Random isotopes in a harmonic hyperkagome lattice: the zero-point energy

Atoms of mass 1 on the infinite hyperkagome lattice (corner-sharing triangles in three dimensions) have one displacement x each. A site has 4 neighbours. A bond costs ½K(x_i − x_j)², with K = 1. Independently, with probability 3/4, each atom has its mass multiplied by 9.
Bound the quantum ground-state energy per atom, e, with ħ = 1.

Bounds and ranges, including those in percent, are rounded outwards (lower ends down, upper ends up). Gaps and other percentages come from the printed bounds.

Let ξ = 1 or 1/9 be the factor on an atom's inverse mass, so that ξ_k = ⟨ξᵏ⟩ = 1/3, 7/27, 61/243, 547/2187, 4921/19683. With D the force-constant matrix in mass-weighted coordinates, e = ½ tr √D per atom. This is 0.95431 to 0.95437 if every ξ = 1, and 0.31810 to 0.31813 if every ξ = 1/9. It is jointly concave in the ξ's and, as a trace norm, jointly convex in their square roots. By Jensen's inequality, the uniform crystal with ξ = 1/3 gives e ≤ 0.5511, and that with ξ = 1/4 = ⟨√ξ⟩² gives e ≥ 0.4771. The latter is also the energy of two pure domains, up to rounding.

At most μ₀ = 1 mode per atom can have ω > 0. The moments μ_k = tr Dᵏ per atom are sums over closed walks on the atoms. Staying has the weight 4/m, and stepping along a bond −K/m. Using one atom j times brings a factor ξ_j:
μ₁ = 4ξ₁ = 4/3
μ₂ = 16ξ₂ + 4ξ₁² = 124/27
μ₃ = 64ξ₃ + 48ξ₁ξ₂ − 4ξ₁³ = 4876/243
μ₄ = 256ξ₄ + 256ξ₁ξ₃ + 132ξ₂² − 40ξ₁²ξ₂ = 203764/2187
μ₅ = 1024ξ₅ + 1280ξ₁ξ₄ + 1360ξ₂ξ₃ − 80ξ₁²ξ₃ − 100ξ₁ξ₂² − 40ξ₁³ξ₂ = 8786164/19683

Now 2e sums ω over the modes, and μ_k sums ω²ᵏ. By Hölder's inequality, e ≤ ½√(μ₀μ₁) ≤ 0.5774 and e ≥ ½√(μ₁³/μ₂) ≥ 0.3592. Polynomials that are nonnegative for ω ≥ 0 and have no odd power beyond ω, summed over the modes, do better:
(ω − 0.5)²(ω − 2)²(ω² + 5ω + 7.25) = ω⁶ − 9.5ω⁴ + 35.8125ω² − 31.25ω + 7.25 ≥ 0, so 62.5e ≤ 7.25μ₀ + 35.8125μ₁ − 9.5μ₂ + μ₃, or e ≤ 0.5030.
ω(ω − 1)²(ω − 2)²(11ω³ + 66ω² + 139ω + 108) = 11ω⁸ − 114ω⁶ + 411ω⁴ − 740ω² + 432ω ≥ 0, so 864e ≥ 740μ₁ − 411μ₂ + 114μ₃ − 11μ₄, or e ≥ 0.4186.

Such polynomials with n double roots need the moments up to μ_2n, and the best roots are Gauss nodes. The moments are exact, from an expansion in the fluctuations of ξ with the listed number of terms.
n | μ_2n/μ_(2n−1) | terms | e ≥ | e ≤ | gap/upper bound | seconds from n − 1 to n
2 | 4.64 | 86 | 0.434 | 0.493 | 12% | 0.002
3 | 4.91 | 464 | 0.4651 | 0.4867 | 4.4% | 0.004
4 | 5.09 | 2384 | 0.4702 | 0.4838 | 2.8% | 0.007
5 | 5.22 | 12047 | 0.4732 | 0.4818 | 1.8% | 0.03
6 | 5.32 | 60183 | 0.4767 | 0.4813 | 0.96% | 0.2
8 | 5.45 | 1481674 | 0.47857 | 0.48080 | 0.46% | 7
In all, 0.47857 ≤ e ≤ 0.48080.

The random mixture lies 0.2% to 0.8% above two pure domains, so zero-point motion strictly favours demixing. At other probabilities, with n = 7 or the domains for the lower bound:
probability | μ₁ | μ₂ | e ≥ | e ≤ | excess over domains
0.1 | 164/45 | 17.740 | 0.89169 | 0.89271 | 0.1% to 0.3%
0.25 | 28/9 | 1172/81 | 0.79740 | 0.79923 | 0.2% to 0.5%
0.5 | 20/9 | 28/3 | 0.63842 | 0.64124 | 0.3% to 0.8%
0.9 | 0.8 | 436/225 | 0.38172 (domains) | 0.38365 | at most 0.51%